Bounds on Li₂H⁵⁺ (equilateral triangle, R = 2 bohr) carried over from other molecules

Two electrons move in the continuum around fixed nuclei: Li(1), Li(2) and H form an equilateral triangle of side R, where R = 2. In atomic units Ĥ = h₁ + h₂ + 1/r₁₂, with h = −∇²/2 − 3/r_Li(1) − 3/r_Li(2) − 1/r_H. Energies omit the nuclear repulsion, 2·3/2 + 9/2 = 7.5. The point group is C2v, with Li(1) at (0, 1.00, −0.25), Li(2) at (0, −1.00, −0.25) and H at (0, 0, 1.48). How well do certified results for other charges and sizes bound the energy E of its lowest singlet and triplet, with no new integral?

Bounds are rounded outwards (lower ones down, upper ones up), with L/κ and its weighted sum rounded down. Percentages come from the printed numbers.

Let another molecule have the certified lower bound L, and fit on some of these centres when enlarged κ times. Scaling gives κT − ΣZ/r + 1/r₁₂ ≥ L/κ with its charges Z, where T is the kinetic energy. Averaging over equivalent placings shares those charges out. From a library of solved molecules of comparable charge and size, a linear program picks some, with weights w that use no more repulsion than Ĥ has (Σw ≤ 1), and leave a share t = 1 − Σwκ ≥ 0 of T. If charges totalling z are still missing, they and tT are bounded like a hydrogenic atom, which costs z²/t for singlets and 5z²/(8t) for triplets. Then E is at least Σ wL/κ less that cost. Each row names a molecule, its charges and the centres that it is put on, and κ is the first two centres' distance here over that in the molecule (rounded up if irrational).

singlets of diatomics | L | κ | Z at Li(1) | Z at H | L/κ | w
Li₂⁴⁺ (3, 3) on Li(1), Li(2) | −11.539 | 2/2 = 1 | 3 | 0 | −11.539 | 0.3
Li₂⁴⁺ (3, 3) on Li(1), Li(2) | −10.670 | 2/3 = 2/3 | 3 | 0 | −16.005 | 7/60
Li₂⁴⁺ (3, 3) on Li(1), H | −10.670 | 2/3 = 2/3 | 1.5 | 3 | −16.005 | 1/3
B₂⁸⁺ (5, 5) on Li(1), Li(2) | −32.327 | 2/1.25 = 1.6 | 5 | 0 | −20.205 | 0.25
weighted sum |  | 1 | 3 | 1 | −15.7152 | 1

No charge is missing, so E ≥ −15.7152.

singlets of up to three centres | L | κ | Z at Li(1) | Z at H | L/κ | w
Li₂⁴⁺ (3, 3) on Li(1), Li(2) | −10.670 | 2/3 = 2/3 | 3 | 0 | −16.005 | 1/7
Be₂H⁷⁺ (4, 4, 1) on Li(1), Li(2), H | −22.110 | 2/1.5 = 4/3 | 4 | 1 | −16.583 | 13/28
Be₂Li⁹⁺ (4, 4, 3) on Li(1), Li(2), H | −26.987 | 2/1.25 = 1.6 | 4 | 3 | −16.867 | 5/28
weighted sum |  | 1 | 3 | 1 | −12.9977 | 11/14

No charge is missing, so E ≥ −12.9977. From above, the library's best singlet trial function for this shape, that of Be₂H⁷⁺ (4, 4, 1) on Li(1), Li(2), H, with κ = 4/3, has T ≤ 15.353, 1/r₁₂ ≤ 0.757 and Σ1/r ≥ 4.607 at Li(1)/Li(2) and 1.358 at H, so E ≤ 15.353/(4/3)² + (0.757 − 6·4.607 − 1.358)/(4/3) ≤ −12.546.

triplets of diatomics | L | κ | Z at Li(1) | Z at H | L/κ | w
BeLi⁵⁺ (4, 3) on Li(1), Li(2) | −15.518 | 2/2 = 1 | 3.5 | 0 | −15.518 | 2/3
BeLi⁵⁺ (4, 3) on Li(1), H | −15.518 | 2/2 = 1 | 2 | 3 | −15.518 | 1/3
weighted sum |  | 1 | 3 | 1 | −15.5180 | 1

No charge is missing, so E ≥ −15.5180.

triplets of up to three centres | L | κ | Z at Li(1) | Z at H | L/κ | w
Li₂⁴⁺ (3, 3) on Li(1), Li(2) | −10.670 | 2/3 = 2/3 | 3 | 0 | −16.005 | 1/7
Be₂H⁷⁺ (4, 4, 1) on Li(1), Li(2), H | −22.032 | 2/1.5 = 4/3 | 4 | 1 | −16.524 | 13/28
Be₂Li⁹⁺ (4, 4, 3) on Li(1), Li(2), H | −26.541 | 2/1.25 = 1.6 | 4 | 3 | −16.589 | 5/28
weighted sum |  | 1 | 3 | 1 | −12.9207 | 11/14

No charge is missing, so E ≥ −12.9207. From above, the library's best triplet trial function for this shape, that of Be₂H⁷⁺ (4, 4, 1) on Li(1), Li(2), H, with κ = 4/3, has T ≤ 16.006, 1/r₁₂ ≤ 0.689 and Σ1/r ≥ 4.671 at Li(1)/Li(2) and 1.350 at H, so E ≤ 16.006/(4/3)² + (0.689 − 6·4.671 − 1.350)/(4/3) ≤ −12.511.

Solving this system directly shows the losses. In brackets is each bound's distance from the direct upper bound, relative to the ionization energy (the ion's ground energy, from a separate trial function, less this level's upper bound: −6.620 + 12.552 = 5.932 for ¹A₁, −6.620 + 12.517 = 5.897 for ³B₂):

spin | direct enclosure | direct, without electron repulsion | carried lower bounds | carried upper bound
singlet | [−12.552465, −12.552443] | −13.246 (12%) | −15.7152 (53%), −12.9977 (7.5%) | −12.546 (0.11%)
triplet | [−12.5172505, −12.5172381] | −13.042 (8.9%) | −15.5180 (51%), −12.9207 (6.8%) | −12.511 (0.11%)